Bose–Bose mixture on the three-dimensional Lieb lattice at filling 1/2 + 1/4

Each site of the infinite three-dimensional Lieb lattice (A sites at the corners of cubes and B sites on their edges) holds any number of bosons a and b, with n = n_a + n_b. An A site (1/4 of all) has 6 neighbours, and a B site has 2 neighbours.
H = −Σ_⟨ij⟩ K_ij + Σ u_i, with K_ij = a_i†a_j + ½b_i†b_j + h.c. and u = 6n_a(n_a − 1) + 6n_b(n_b − 1) + 3n_a n_b.
Bound e, the lowest energy per site at mean density ⟨n_a⟩ = 1/2 and ⟨n_b⟩ = 1/4.

Bounds and percentage ranges are rounded outwards (lower ends down, upper ends up). Gaps and other percentages come from the printed numbers.

Anderson's bound writes H as a sum of overlapping cluster Hamiltonians h, each at least its lowest level. A chemical potential handles the density: replacing u by v = u − 0.05n_a + 0.47n_b shifts e by 0.0925. Each h conserves N = Σ n, so small N can be diagonalized (levels at or near the minimum are rounded down, to certified floors). For the tail of large N, h is bounded by a sum of one-site floors, since K_ij ≤ κ_i + κ_j with κ = n_a + ½n_b, and minimizing over the composition gives u ≥ (15/4)n² − 6n. Of the coefficients of n_a and n_b, the lower is used for n.
A bond, from A to B, has h = −K₁₂ + (1/6)v₁ + ½v₂. On |0, ab⟩, |b, a⟩, |a, b⟩, |ab, 0⟩ it is [1.71, −1/2, −1, 0; −1/2, 4/75, 0, −1; −1, 0, 17/75, −1/2; 0, −1, −1/2, 0.57]. For N = 0…4 the lowest levels, with their (N_a, N_b), are 0, −1.0168 (1, 0), −1.016 (1, 1), −0.596 (2, 1), 0.731 (2, 2). For whole n the floor is 0.625n² − (241/120)n ≥ 2n − 6.4 on A and 1.875n² − 4.025n ≥ 2n − 4.55 on B, so h ≥ 2N − 10.95, which is at least −0.95 from N = 5 on. So e ≥ −0.0925 + 3/2 × (−1.0168) ≥ −1.618.

Trial states bound e from above. The best Gutzwiller product of one-site states that was found has probabilities P(0), P(1), … ≈ 0.272, 0.558, 0.160, 0.010, <0.001, … with |⟨a⟩| = 0.69 and |⟨b⟩| = 0.50 on A, and 0.361, 0.581, 0.057, 0.001, <0.001, … with |⟨a⟩| = 0.56 and |⟨b⟩| = 0.41 on B. From its unrounded amplitudes, on-site energy 0.4595 and hopping −1.4845 give e ≤ −1.025. Products of clusters of 2 and 1 sites, holding 1/6 of the bonds, give −1.036. Those of 3 and 1 sites, holding 1/3 of the bonds, give −1.048.

In the table, a cluster's bonds first have equal weights within a class, each with its share of its ends. Then each u, n_a, n_b and bond gets its own weight. The chemical potential is optimized for every entry. Sectors up to the listed N are certified one by one, on symmetric states, which hold the lowest level by Perron–Frobenius. Gaps from the reweighted bounds to −1.048 are relative to T = 1.50, the size of the hopping energy in the cluster product.
clusters | sites | N ≤ | states in the largest sector | e ≥ (equal) | e ≥ (reweighted) | gap | seconds
bonds | 2 | 18 | 100 | −1.617 | −1.617 | 38% | 0.9
pairs of adjacent bonds | 3, 3 | 8 | 117 | −1.410 | −1.388 | 23% | 0.9

Once averaged over the lattice's symmetries, a state has the same ⟨n⟩, ⟨u⟩ and ⟨K⟩ throughout each class, and reweighting exploits that. The optimum of the equally weighted pairs of adjacent bonds has these uncertified averages:
part | averages | its best share of the class's u or K
α: 1 A site of degree 2 | ⟨n⟩ = 0.87, ⟨u⟩ = 0.68 | 0.13
β: 2 B sites of degree 1 | ⟨n⟩ = 0.59, ⟨u⟩ = 0.12 | 0.08
2 bonds α–β | ⟨K⟩ = 1.09 | 0.10
γ: 1 B site of degree 2 | ⟨n⟩ = 0.74, ⟨u⟩ = 0.30 | 0.92
δ: 2 A sites of degree 1 | ⟨n⟩ = 1.13, ⟨u⟩ = 1.15 | 0.87
2 bonds γ–δ | ⟨K⟩ = 1.30 | 0.90
After reweighting, ⟨u⟩ = 0.98 on A sites, ⟨u⟩ = 0.22 on B sites and ⟨K⟩ = 1.20 on bonds. Leaving the weights of n, of u or of the bonds unoptimized gives −1.399, −1.394 or −1.393. With all weights free, also making equivalent sites agree on every P(n) up to n = 4 adds nothing visible. Thus −1.388 ≤ e ≤ −1.048, and the Gutzwiller bound is too high by 1.5% to 25% of T.

With the hopping scaled by s, using reweighted pairs of adjacent bonds:
s | e ≥ | Gutzwiller e ≤
1/4 | −0.239 | −0.151
1/2 | −0.563 | −0.376
3/4 | −0.954 | −0.674
5/4 | −1.847 | −1.412
3/2 | −2.324 | −1.827
2 | −3.311 | −2.712
As e is concave in s, the true hopping energy at s = 1 is at least (−3.311 + 1.048)/1 = −2.263 and at most (−1.048 + 0.239)/0.75 < −1.078.